Choosing operators to bound an observable: 6 electrons in 6 orbitals of the cation [CH2+]C#CN with its C1–C2–C3 angle at 80°

The cation C₃H₄N⁺ (SMILES [CH2+]C#CN, with its heavy atoms numbered from the left), with its C1–C2–C3 angle set to 80°. It lies in the xy plane. Bond lengths in Å: C1–C2 1.31; C2–C3 1.25; C3–N 1.26. We keep 6 electrons in 6 localized RHF/6-31G orbitals, and freeze the other 22. Filled in the mean field: 1 = πz(C3–N), 2 = πz(C1–C2–C3), 3 = sp(C2). Empty: 4 = pz(C1) + pz(C2) − pz(C3) + pz(N), 5 = πz*(C1–C2), 6 = π*(C2–C3).

Let a_p and b_p remove an up and a down electron from orbital p, and E_pq = a_p†a_q + b_p†b_q. Then H = Σ h_pq E_pq + ½ Σ (pq|rs) (E_pq E_rs − δ_qr E_ps) is defined by these rounded integrals, with h_pq = h_qp and (pq|rs) = (qp|rs) = (rs|pq). Any others are set to zero. That can drop small repulsion integrals. With that and the rounding, this H is only a model of the active space. Energies are in millihartree.
h11 = −2280, h22 = −2439, h33 = −2397, h44 = −2104, h55 = −2012, h66 = −2169, h12 = −113, h14 = 77, h15 = −42, h24 = 60, h25 = 189, h36 = 23, h45 = 46
(11|11) = 576, (11|22) = 265, (11|33) = 214, (11|44) = 399, (11|55) = 219, (11|66) = 351, (22|22) = 430, (22|33) = 383, (22|44) = 395, (22|55) = 433, (22|66) = 407, (33|33) = 572, (33|44) = 334, (33|55) = 433, (33|66) = 374, (44|44) = 475, (44|55) = 344, (44|66) = 465, (55|55) = 504, (55|66) = 364, (66|66) = 551
(12|12) = 18, (13|13) = 2, (14|14) = 91, (15|15) = 8, (16|16) = 5, (23|23) = 23, (24|24) = 90, (25|25) = 106, (26|26) = 12, (34|34) = 17, (35|35) = 41, (36|36) = 63, (45|45) = 45, (46|46) = 20, (56|56) = 9
(11|12) = 33, (11|14) = 116, (11|15) = 14, (11|24) = −66, (11|36) = −43, (11|45) = −2, (22|12) = −2, (22|14) = −65, (22|15) = −3, (22|24) = 4, (22|25) = −13, (22|36) = −9, (22|45) = −9, (33|12) = −13, (33|14) = −54, (33|15) = 18, (33|24) = 39, (33|25) = −101, (33|36) = 82, (33|45) = −69, (44|12) = 35, (44|14) = −27, (44|15) = 8, (44|24) = −79, (44|25) = −15, (44|36) = −46, (44|45) = −15, (55|12) = −30, (55|14) = −61, (55|15) = −10, (55|24) = 71, (55|25) = −11, (55|36) = 30, (55|45) = −7, (66|12) = 32, (66|14) = −54, (66|15) = 6, (66|24) = −72, (66|25) = −13, (66|36) = −59, (66|45) = −16
(12|14) = −3, (12|15) = 5, (12|24) = −39, (12|25) = −7, (12|36) = −16, (12|45) = −6, (13|23) = −4, (13|26) = −3, (13|34) = −6, (13|35) = 7, (13|46) = 2, (13|56) = 2, (14|15) = 5, (14|24) = 7, (14|25) = 3, (14|36) = 3, (14|45) = 4, (15|24) = −9, (15|25) = −26, (15|36) = 5, (15|45) = −18, (16|23) = −3, (16|26) = 3, (16|34) = 2, (16|46) = −7, (23|34) = 13, (23|35) = −28, (23|46) = 8, (23|56) = −9, (24|25) = 7, (24|36) = 41, (24|45) = 7, (25|36) = −35, (25|45) = 67, (26|34) = 7, (26|35) = −7, (26|46) = −7, (34|35) = −23, (34|46) = −5, (34|56) = −7, (35|46) = −4, (35|56) = 13, (36|45) = −21

E₀ is the lowest energy of this finite-basis H for 6 electrons with total spin 0. ⟨H⟩ is linear in the moments γ_pq = ⟨E_pq⟩ and Γ(pq|rs) = ⟨E_pq E_rs⟩ − δ_qr γ_ps, the spin-free one- and two-electron reduced density matrices (RDMs). As H is real, we can take the state to be real, with γ_pq = γ_qp and Γ(pq|rs) = Γ(rs|pq) = Γ(qp|sr). Minimizing ⟨H⟩ over all values of the moments that meet a chosen set of necessary conditions is a semidefinite program, and gives a lower bound (the variational 2-RDM method, or bootstrap).

Our operators are the excitations E_pq, the triplet excitations M_pq = √6 b_p†a_q, the singlet pairs S_pq = b_q a_p + b_p a_q, the triplet pairs T_pq = √6 a_q a_p, the hole pairs S† and T†, and c_p = √2 a_p and c†. The square roots only clear fractions. Averaging a state over all directions of its spin leaves γ and Γ unchanged, so we always do so, for trial states too. Then γ and Γ determine the averages of our operators' products. Normal ordering gives
⟨E_pq†E_rs⟩ = δ_pr γ_qs + Γ(qp|rs)
⟨M_pq†M_rs⟩ = 3δ_pr γ_qs − Γ(qp|rs) − 2Γ(qs|rp)
⟨S_pq†S_rs⟩ = Γ(pr|qs) + Γ(ps|qr)
For holes, add 2δ_pq w_rs + 2δ_rs w_pq − δ_ps w_rq − δ_rq w_ps to each Γ(pq|rs), where w = δ − γ.

The N-representability conditions that we impose are:
- Sum rules, two for the number of electrons and one for the total spin: Σ γ_pp = 6, Σ_r Γ(pq|rr) = 5γ_pq and Σ_r Γ(pr|rq) = −γ_pq.
- Box bounds: 0 ≤ γ_pp ≤ 2, 0 ≤ Γ(pp|qq) ≤ 4, and any other γ is within ±1 and Γ within ±2.
- ⟨A†A⟩ ≥ 0 for each single operator A above.
- The square O†O has ⟨O†O⟩ ≥ 0 for every real combination O of the operators in a chosen basis, so that their moment matrix ⟨A†B⟩ is positive semidefinite. It has a block for each type of operator, and the constant 1 counts as type E. Complete blocks give the P (S, T), Q (S†, T†) and G (E, M) conditions.

This H is small enough to diagonalize, so we do that first. To make a trial state, we take the main kets of the exact lowest state, and optimize and round their amplitudes. This trial state, which we don't normalize, gives an upper bound. In its kets, pq creates the singlet pair a_p†b_q† + a_q†b_p†, and pp creates a_p†b_p†.
ψ = 200|11 22 33⟩ − 24|11 33 55⟩ − 18|22 33 44⟩ − 17|11 33 44⟩ − 13|11 22 66⟩ − 10|11 22 55⟩ − 9|11 22 36⟩ − 9|12 33 55⟩ + 8|11 25 36⟩ − 7|11 24 36⟩ − 7|11 33 45⟩ + 6|11 22 45⟩ − 5|14 22 33⟩ + 5|15 24 33⟩ − 4|22 33 45⟩ + 3|11 26 35⟩ + 3|11 55 66⟩ − 3|15 22 33⟩ + 2|11 23 46⟩ − 2|11 24 66⟩ − 2|11 36 44⟩ + 2|11 36 55⟩ + 2|14 25 33⟩ − 2|22 33 55⟩ + 2|33 44 55⟩ − |12 36 44⟩ − |15 22 36⟩ − |24 33 55⟩
Its energy is U ≈ −9342.588, and its correlation energy, counted from its first ket, is 51. The orbitals hold 1.98, 1.94, 1.97, 0.04, 0.05 and 0.02 electrons. By the gap we mean U minus the lower bound, and by a gain or loss a rise or fall of the lower bound. We also solve with complete blocks beforehand, and use that bound and E₀ to judge our progress and decide when to stop.

We want to bound X = γ44 in the lowest state with this number and spin. It is the number of electrons in orbital 4, and is 0.044 in ψ. That lowest state has ⟨H⟩ ≤ U, so we add that to the conditions, and find the least and the greatest X that they allow. We start from 21 operators, add 35 by a greedy search for the energy's bound, and drop 7 that add little to it. That gives this basis:
Block E: 1, E11, E14, E15, E21, E22, E24, E25, E33, E36, E41, E42, E44, E45, E51, E52, E54, E55, E63
Block M: M12, M14, M15, M22, M24, M25, M33, M36, M44, M52, M54, M55, M63
Block S: S22, S44, S55, S66
Block S†: all but S13†, S16†, S23†, S26†, S34†, S35†, S46† and S56†

We first find the interval that complete blocks allow, so that we can stop if ours gets nearly as narrow. At each step we look for single operators or groups of up to three that would rule out the solution at either end, and shortlist them by cheap estimates that use ψ. We try each candidate by solving for both ends again, and keep the one that narrows the interval most per operator. Those that we show or work through are picked afterwards: the winner, the best for each end and for the energy, and a sample that favours the better ones. We give each with the lowest eigenvalue that its block would have at each end's solution, and with what it would gain for the energy's own lower bound. The ends are rounded outwards, and their rises and falls follow from the rounded ends. Choices are made before rounding, and ties or very near ties are broken arbitrarily. Gains, losses and computed bounds follow from the rounded gaps, so a very small gain or loss shows as zero. Moments, matrix entries, weights and other diagnostics are each rounded from unrounded values, so they can disagree in the last digits, or show as zero when small. Numbers are computed in floating point unless they are called proved. Proved bounds are also rounded outwards, and the proof rounds U up. By the minimizer we mean the optimal moments, taken near their analytic centre if they aren't unique.

Step 1. Now 0.000 ≤ X ≤ 0.699, and the gap is 85.2. We try 20 candidates, and show 8.
The solution with the greatest X has Γ(34|56) = 0.91 (0.00 in ψ; coefficient −14 in ⟨H⟩, counting every term with this moment), γ55 = 0.13, γ66 = 0.05, Γ(33|66) = 0.02, Γ(36|54) = −0.02, Γ(36|63) = 0.02, Γ(44|55) = 0.07 and Γ(45|54) = 0.00. For O = M36 + M45,
⟨O†O⟩ = [3γ66 − 2Γ(33|66) − Γ(36|63)] + [3γ55 − 2Γ(44|55) − Γ(45|54)] − 2[2Γ(34|56) + Γ(36|54)] = 0.09 + 0.25 − 3.60 = −3.26, against 0.16 in ψ.
add | eigenvalue at the least X | at the greatest | rise of the least X | fall of the greatest | gain for the energy
E12 | −0.36 | −0.57 | 0.000 | 0.055 | 9.0
M41 | 0 | −0.22 | 0.000 | 0.025 | 5.8
M42 | 0 | −0.11 | 0.000 | 0.006 | 2.8
M45 | 0 | −1.9 | 0.000 | 0.088 | 4.6
M51 | −0.035 | −0.038 | 0.000 | 0.006 | 0.9
S14 | −0.00076 | −0.00018 | 0.000 | 0.000 | 0.1
S15 | 0 | −0.51 | 0.000 | 0.003 | 0.3
T15, T36, T45 | −5.1 | −5.6 | 0.000 | 0.098 | 20.0
We keep M45.

Step 2. Now 0.000 ≤ X ≤ 0.611, and the gap is 80.6. We try 19 candidates, and show 7.
The solution with the greatest X has Γ(12|63) = 0.66 (0.00 in ψ; coefficient −32 in ⟨H⟩), γ22 = 1.66, γ66 = 0.05, Γ(12|21) = −1.37 and Γ(36|63) = 0.02. For O = E36 − 0.8 E12,
⟨O†O⟩ = [γ66 + Γ(36|63)] + 0.64[γ22 + Γ(12|21)] − 1.6Γ(12|63) = 0.07 + 0.19 − 1.06 = −0.80, against 0.059 in ψ.
add | at the least | at the greatest | rise | fall | energy
E12 | −0.36 | −0.60 | 0.000 | 0.056 | 8.1
M51 | −0.035 | −0.052 | 0.000 | 0.004 | 0.5
M66 | −0.035 | −0.57 | 0.000 | 0.041 | 3.9
S14 | −0.00092 | −0.10 | 0.000 | 0.000 | 0.1
S24 | −0.34 | −0.55 | 0.000 | 0.006 | 1.2
S36 | −0.40 | −0.67 | 0.000 | 0.025 | 2.6
T15, T36, T45 | −5.1 | −5.5 | 0.000 | 0.097 | 19.9
We keep E12, which moves an electron from πz(C1–C2–C3) to πz(C3–N).

Step 3. Now 0.000 ≤ X ≤ 0.555, and the gap is 72.5. We try 19 candidates, and show 5.
The solution with the greatest X has Γ(35|64) = −2 (0.00 in ψ; coefficient −8 in ⟨H⟩), Γ(16|53) = 1.98 (0.00 in ψ; coefficient 0 in ⟨H⟩), γ55 = 0.17, γ66 = 0.05, Γ(16|61) = −0.05, Γ(16|64) = 0.11, Γ(35|53) = −0.17 and Γ(46|64) = −0.04. For O = E35 − 0.7 E16 + 0.7 E46,
⟨O†O⟩ = [γ55 + Γ(35|53)] + 0.49[γ66 + Γ(16|61)] + 0.49[γ66 + Γ(46|64)] − 1.4Γ(16|53) + 1.4Γ(35|64) − 0.98Γ(16|64) = 0.00 + 0.00 + 0.00 − 2.77 − 2.80 − 0.11 = −5.68, against 0.02 in ψ.
add | at the least | at the greatest | rise | fall | energy
E16, E35, E46 | −2.6 | −2.9 | 0.000 | 0.103 | 19.8
M41 | 0 | −0.15 | 0.000 | 0.021 | 3.8
M42 | 0 | −0.31 | 0.000 | 0.014 | 3.0
S36 | −0.41 | −0.71 | 0.000 | 0.030 | 3.1
T25, T36, T45 | −5.3 | −5.6 | 0.000 | 0.102 | 20.0
We keep E16, E35 and E46.

Step 4. Now 0.000 ≤ X ≤ 0.452, and the gap is 52.7. We try 24 candidates, and show 7.
The solution with the greatest X has γ12 = 0.15 (0.02 in ψ; coefficient −226 in ⟨H⟩) and Γ(16|32) = 0.10 (0.00 in ψ; coefficient −6 in ⟨H⟩). For A = M36, B = M21, C = M22 and D = M25,
⟨A†A⟩ = 3γ66 − 2Γ(33|66) − Γ(36|63) = 0.103
⟨A†B⟩ = −Γ(12|36) − 2Γ(16|32) = −0.184, ⟨B†B⟩ = 3γ11 − 2Γ(11|22) − Γ(12|21) = 0.55
⟨A†C⟩ = −Γ(22|36) − 2Γ(23|62) = −0.006, ⟨B†C⟩ = 3γ12 − 3Γ(12|22) = 0.247, ⟨C†C⟩ = 3γ22 − 3Γ(22|22) = 0.23
⟨A†D⟩ = −2Γ(23|65) − Γ(25|63) = −0.103, ⟨B†D⟩ = 3γ15 − Γ(12|25) − 2Γ(15|22) = −0.06, ⟨C†D⟩ = 3γ25 − 3Γ(22|25) = 0.06, ⟨D†D⟩ = 3γ55 − 2Γ(22|55) − Γ(25|52) = 0.33
So O = A + 0.6B − 0.6C + 0.4D has ⟨O†O⟩ = −0.095, against 0.086 in ψ.
add | at the least | at the greatest | rise | fall | energy
E26 | −1.9 | −2.0 | 0.000 | 0.056 | 9.0
M21 | −0.078 | −0.14 | 0.000 | 0.009 | 0.9
M41 | 0 | −0.12 | 0.000 | 0.016 | 3.6
S36 | −0.32 | −0.67 | 0.000 | 0.025 | 2.9
S45 | −1.5 | −0.56 | 0.000 | 0.001 | 0.2
T24, T25, T36 | −5.5 | −5.6 | 0.000 | 0.070 | 12.1
T25†, T36† | −3.9 | −3.5 | 0.000 | 0.037 | 7.9
We keep E26, which moves an electron from π*(C2–C3) to πz(C1–C2–C3).

Step 5. Now 0.000 ≤ X ≤ 0.396, and the gap is 43.7. We try 24 candidates, and show 8.
The solution with the greatest X has Γ(26|43) = 2 (0.00 in ψ; coefficient 14 in ⟨H⟩), γ44 = 0.40, γ66 = 0.05, Γ(26|62) = −0.04 and Γ(34|43) = 0.00. For O = E26 − 0.9 E34,
⟨O†O⟩ = [γ66 + Γ(26|62)] + 0.81[γ44 + Γ(34|43)] − 1.8Γ(26|43) = 0.01 + 0.32 − 3.60 = −3.27, against 0.01 in ψ.
add | at the least | at the greatest | rise | fall | energy
E34 | −2.0 | −1.8 | 0.000 | 0.035 | 6.2
E43 | −0.0021 | −0.053 | 0.000 | 0.003 | 0.5
E62 | −0.010 | −0.047 | 0.000 | 0.002 | 0.5
M26, M34 | −1.9 | −1.9 | 0.000 | 0.020 | 3.8
M34, M46 | −0.33 | −0.95 | 0.000 | 0.019 | 2.0
M51 | −0.016 | −0.028 | 0.000 | 0.005 | 0.6
S24 | −0.31 | −0.50 | 0.000 | 0.008 | 1.3
T24†, T36† | −3.9 | −3.5 | 0.000 | 0.019 | 3.9
We keep E34.

Step 6. Now 0.000 ≤ X ≤ 0.361, and the gap is 37.5. We try 25 candidates, and show 10.
The solution with the greatest X has Γ(26|34) = −0.31 (0.05 in ψ; coefficient 14 in ⟨H⟩). For A = M36, B = M42 and C = M63,
⟨A†A⟩ = 3γ66 − 2Γ(33|66) − Γ(36|63) = 0.11
⟨A†B⟩ = −Γ(24|36) − 2Γ(26|34) = 0.82, ⟨B†B⟩ = 3γ22 − 2Γ(22|44) − Γ(24|42) = 4.60
⟨A†C⟩ = −3Γ(36|36) = 0.61, ⟨B†C⟩ = −2Γ(23|64) − Γ(24|63) = 0.10, ⟨C†C⟩ = 3γ33 − 2Γ(33|66) − Γ(36|63) = 5.26
So O = A − 0.2B − 0.1C has ⟨O†O⟩ = −0.10, against 0.22 in ψ.
add | at the least | at the greatest | rise | fall | energy
E53 | −0.017 | −0.011 | 0.001 | 0.001 | 0.3
M11 | −0.0071 | −0.11 | 0.000 | 0.011 | 2.8
M26, M64 | −0.43 | −0.41 | 0.001 | 0.002 | 0.9
M35, M56 | −0.26 | −1.0 | 0.000 | 0.006 | 0.5
M41 | −0.0049 | −0.085 | 0.001 | 0.008 | 2.7
M42 | −0.0017 | −0.28 | 0.000 | 0.016 | 2.7
M66 | −0.0059 | −0.11 | 0.000 | 0.011 | 2.8
S11 | −0.0034 | −0.052 | 0.001 | 0.002 | 2.1
S36 | −0.18 | −0.71 | 0.000 | 0.016 | 0.9
S45 | −1.7 | −0.74 | 0.001 | 0.002 | 0.4
We keep M42.

Step 7. Now 0.000 ≤ X ≤ 0.345, and the gap is 34.8. We try 24 candidates, and show 10.
The solution with the greatest X has Γ(46|56) = −0.36 (0.00 in ψ; coefficient 0 in ⟨H⟩), Γ(44|55) = 0.12, Γ(45|54) = −0.04 and Γ(66|66) = 0.02. For O = S45 + S66,
⟨O†O⟩ = [Γ(44|55) + Γ(45|54)] + 2Γ(66|66) + 4Γ(46|56) = 0.08 + 0.04 − 1.44 = −1.32, against 0.01 in ψ.
add | at the least | at the greatest | rise | fall | energy
E23 | −0.029 | −0.18 | 0.000 | 0.005 | 0.8
E56, E64 | −0.90 | −0.45 | 0.001 | 0.018 | 3.0
E64 | −0.14 | −0.17 | 0.001 | 0.008 | 2.4
M41 | −0.0051 | −0.083 | 0.001 | 0.010 | 2.6
S36 | −0.18 | −0.71 | 0.000 | 0.017 | 0.8
M66 | −0.0068 | −0.11 | 0.001 | 0.016 | 2.9
S11 | −0.0035 | −0.065 | 0.001 | 0.002 | 2.6
S25 | −0.040 | −0.16 | 0.000 | 0.003 | 0.1
S33 | −0.052 | −0.075 | 0.001 | 0.004 | 0.6
S45 | −1.7 | −0.67 | 0.001 | 0.002 | 0.3
We keep S36, which takes a singlet pair from sp(C2) and π*(C2–C3).

Step 8. Now 0.000 ≤ X ≤ 0.328, and the gap is 34.0. We try 26 candidates, and show 8.
The solution with the greatest X has Γ(11|14) = −0.20 (−0.05 in ψ; coefficient 232 in ⟨H⟩) and Γ(11|44) = 0.49 (0.05 in ψ). For A = M11, B = M14 and C = M24,
⟨A†A⟩ = 3γ11 − 3Γ(11|11) = 0.07
⟨A†B⟩ = 3γ14 − 3Γ(11|14) = 0.146, ⟨B†B⟩ = 3γ44 − 2Γ(11|44) − Γ(14|41) = 0.20
⟨A†C⟩ = −Γ(11|24) − 2Γ(12|41) = 0.02, ⟨B†C⟩ = −2Γ(12|44) − Γ(14|42) = −0.14, ⟨C†C⟩ = 3γ44 − 2Γ(22|44) − Γ(24|42) = 0.30
So O = A − 0.8B − 0.4C has ⟨O†O⟩ = −0.093, against 0.035 in ψ.
add | at the least | at the greatest | rise | fall | energy
E53 | −0.012 | −0.031 | 0.001 | 0.003 | 0.3
E64 | −0.15 | −0.16 | 0.001 | 0.008 | 2.1
M11 | −0.0073 | −0.12 | 0.001 | 0.013 | 3.1
M26, M64 | −0.43 | −0.50 | 0.001 | 0.003 | 0.9
M66 | −0.0069 | −0.11 | 0.001 | 0.013 | 3.1
S11 | −0.0037 | −0.073 | 0.001 | 0.003 | 2.7
S24 | −0.29 | −0.47 | 0.001 | 0.011 | 1.4
S45 | −1.7 | −0.54 | 0.001 | 0.004 | 0.3
We keep M11, which flips the spin in πz(C3–N).

Step 9. Now 0.001 ≤ X ≤ 0.315, and the gap is 30.9. We try 25 candidates, and show 7.
The solution with the greatest X has Γ(26|46) = 0.34 (0.00 in ψ; coefficient −14 in ⟨H⟩), Γ(22|44) = 0.37, Γ(24|42) = −0.11 and Γ(66|66) = 0.02. For O = S66 − 0.8 S24,
⟨O†O⟩ = 2Γ(66|66) + 0.64[Γ(22|44) + Γ(24|42)] − 3.2Γ(26|46) = 0.04 + 0.17 − 1.09 = −0.88, against 0.039 in ψ.
add | at the least | at the greatest | rise | fall | energy
E23, E56, E64 | −0.87 | −0.40 | 0.001 | 0.022 | 3.9
E32 | −0.012 | −0.085 | 0.000 | 0.006 | 0.1
E62 | −0.018 | −0.067 | 0.000 | 0.003 | 0.3
M21 | −0.020 | −0.45 | 0.000 | 0.011 | 2.0
M51 | −0.015 | −0.021 | 0.000 | 0.004 | 0.5
S11 | −0.0042 | −0.016 | 0.000 | 0.001 | 1.0
S24 | −0.31 | −0.57 | 0.000 | 0.012 | 1.8
We keep S24.

Step 10. Now 0.001 ≤ X ≤ 0.303, and the gap is 29.11. We try 24 candidates, and show 9.
The solution with the greatest X has Γ(36|36) = −0.175 (−0.13 in ψ; coefficient 63 in ⟨H⟩), Γ(56|56) = −0.008 (0.006 in ψ; coefficient 9 in ⟨H⟩), Γ(35|35) = −0.20 (−0.09 in ψ; coefficient 41 in ⟨H⟩), Γ(33|33) = 1.69, Γ(55|55) = 0.10 and Γ(66|66) = 0.013. For O = S66 + 0.3 S55 + 0.1 S33,
⟨O†O⟩ = 2Γ(66|66) + 0.18Γ(55|55) + 0.02Γ(33|33) + 1.2Γ(56|56) + 0.4Γ(36|36) + 0.12Γ(35|35) = 0.026 + 0.018 + 0.034 − 0.010 − 0.070 − 0.024 = −0.026, against 0.010 in ψ.
add | at the least | at the greatest | rise | fall | energy
E65 | −1.1 | −0.23 | 0.000 | 0.003 | 0.55
M21 | −0.024 | −0.42 | 0.000 | 0.011 | 1.75
M34, M53 | −0.034 | 0 | 0.000 | 0.000 | 0.00
M56, M64 | −3.4 | −0.25 | 0.000 | 0.000 | 0.23
S11 | −0.0050 | −0.054 | 0.000 | 0.003 | 0.87
S12 | −0.012 | −0.045 | 0.000 | 0.002 | 0.39
S25 | −0.021 | −0.31 | 0.000 | 0.001 | 0.09
S33 | −0.079 | −0.082 | 0.000 | 0.004 | 0.84
S45 | −2.2 | −0.55 | 0.000 | 0.005 | 0.56
We keep M21, which moves an electron from πz(C3–N) to πz(C1–C2–C3) and flips its spin.

Step 11. Now 0.001 ≤ X ≤ 0.292, and the gap is 27.36. We try 25 candidates, and show 9.
The solution with the least X has Γ(46|56) = −1.09 (0.00 in ψ; coefficient 0 in ⟨H⟩), γ55 = 0.06, γ66 = 0.04, Γ(44|66) = 0.00, Γ(46|64) = 0.00, Γ(55|66) = 0.08 and Γ(56|65) = −0.03. For O = M46 − M65,
⟨O†O⟩ = [3γ66 − 2Γ(44|66) − Γ(46|64)] + [3γ55 − 2Γ(55|66) − Γ(56|65)] + 6Γ(46|56) = 0.12 + 0.05 − 6.54 = −6.37, against 0.18 in ψ.
add | at the least | at the greatest | rise | fall | energy
E23 | −0.00042 | −0.026 | 0.000 | 0.001 | 0.10
E56, E64 | −1.1 | −0.37 | 0.000 | 0.006 | 0.70
E62 | −0.0034 | −0.016 | 0.000 | 0.000 | 0.12
E65 | −1.1 | −0.26 | 0.000 | 0.003 | 0.61
M46, M65 | −3.2 | −0.60 | 0.000 | 0.000 | 0.18
S11 | −0.0048 | −0.044 | 0.000 | 0.002 | 0.80
S14 | −0.046 | −0.13 | 0.000 | 0.002 | 0.15
S33 | −0.077 | −0.078 | 0.000 | 0.004 | 0.79
S23†, S34†, S35† | −0.0049 | −0.12 | 0.000 | 0.026 | 0.78
We keep S23†, S34† and S35†.

Step 12. Now 0.001 ≤ X ≤ 0.266, and the gap is 26.58. We try 25 candidates, and show 9.
The solution with the greatest X has Γ(35|35) = −0.24 (−0.09 in ψ; coefficient 41 in ⟨H⟩), Γ(56|56) = −0.013 (0.006 in ψ; coefficient 9 in ⟨H⟩), Γ(25|25) = −0.31 (−0.23 in ψ; coefficient 106 in ⟨H⟩), Γ(22|22) = 1.79, Γ(23|23) = 0.05, Γ(26|26) = −0.02, Γ(33|33) = 1.75, Γ(36|36) = −0.19, Γ(55|55) = 0.086 and Γ(66|66) = 0.014. For O = S66 + 0.9 S55 + 0.2 S22 + 0.2 S33,
⟨O†O⟩ = 2Γ(66|66) + 1.62Γ(55|55) + 0.08Γ(22|22) + 0.08Γ(33|33) + 3.6Γ(56|56) + 0.8Γ(26|26) + 0.8Γ(36|36) + 0.72Γ(25|25) + 0.72Γ(35|35) + 0.16Γ(23|23) = 0.451 (diagonal) − 0.603 (cross terms) = −0.152, against 0.081 in ψ.
add | at the least | at the greatest | rise | fall | energy
E56, E64 | −1.1 | −0.39 | 0.001 | 0.006 | 0.93
M51 | −0.016 | −0.035 | 0.000 | 0.003 | 0.31
M56, M64 | −3.4 | −0.74 | 0.000 | 0.001 | 0.36
S12 | −0.012 | −0.045 | 0.000 | 0.003 | 0.30
S25 | −0.013 | −0.34 | 0.000 | 0.002 | 0.24
S33 | −0.079 | −0.10 | 0.000 | 0.008 | 1.14
S45 | −2.3 | −0.75 | 0.001 | 0.004 | 0.68
S46† | −0.00059 | −0.030 | 0.000 | 0.006 | 0.68
S46†, S56† | −0.015 | −0.063 | 0.000 | 0.012 | 1.64
We keep S33, which takes a singlet pair from sp(C2).

Step 13. Now 0.001 ≤ X ≤ 0.258, and the gap is 25.44. We try 25 candidates, and show 10.
The solution with the greatest X has Γ(22|33) = 3.46 (3.82 in ψ). For A = S23†, B = S46† and C = S56†,
⟨A†A⟩ = 2 − γ22 − γ33 + Γ(22|33) + Γ(23|32) = 0.062
⟨A†B⟩ = Γ(24|36) + Γ(26|34) = −0.31, ⟨B†B⟩ = 2 − γ44 − γ66 + Γ(44|66) + Γ(46|64) = 1.72
⟨A†C⟩ = Γ(25|36) + Γ(26|35) = 0.33, ⟨B†C⟩ = −γ45 + Γ(45|66) + Γ(46|65) = −0.09, ⟨C†C⟩ = 2 − γ55 − γ66 + Γ(55|66) + Γ(56|65) = 1.86
So O = A + 0.2B − 0.2C has ⟨O†O⟩ = −0.044, against 0.086 in ψ.
add | at the least | at the greatest | rise | fall | energy
E64 | −0.026 | −0.020 | 0.000 | 0.001 | 0.02
S11 | −0.0055 | −0.040 | 0.001 | 0.003 | 1.09
S12 | −0.013 | −0.053 | 0.000 | 0.006 | 0.87
S14 | −0.056 | −0.12 | 0.000 | 0.004 | 0.28
S15 | −0.00034 | −0.20 | 0.000 | 0.001 | 0.01
S45 | −2.2 | −0.62 | 0.001 | 0.004 | 1.09
S16† | −0.0060 | −0.000012 | 0.000 | 0.000 | 0.02
S46†, S56† | −0.015 | −0.065 | 0.000 | 0.013 | 1.64
S56† | −0.013 | −0.031 | 0.000 | 0.007 | 0.67
T26†, T35† | −0.064 | 0.24 | 0.000 | 0.000 | 0.00
We keep S46† and S56†.

We have added 18 operators. We stop here to keep the program small. A greedy search for the energy's bound, in which we allow larger groups, would have added E12, E16, E26, E32, E34, E35, E43, E46, E53, E56, E62, E64, E65, M11, M21, M42, M45 and S11 instead.
basis | least X | greatest X | energy's gap
chosen for X | 0.001 | 0.245 | 23.80
chosen for the energy | 0.004 | 0.254 | 20.89
complete | 0.008 | 0.171 | 13.57

For a proof, we bound H + fX from below with our basis, where 1/|f| is about the multiplier of the energy condition at each end. The certificates, rounded to rational numbers and verified in exact arithmetic, prove that in every state with this number and spin:
⟨H⟩ + 3300X ≥ −9336.79, so ⟨H⟩ ≤ −9342.58 gives X ≥ 0.001.
⟨H⟩ − 190X ≥ −9389.01, so ⟨H⟩ ≤ −9342.58 gives X ≤ 0.245.
So we have proved 0.001 ≤ X ≤ 0.245 in the lowest state of this H with this number and spin. The exact state from our earlier diagonalization has X ≈ 0.049.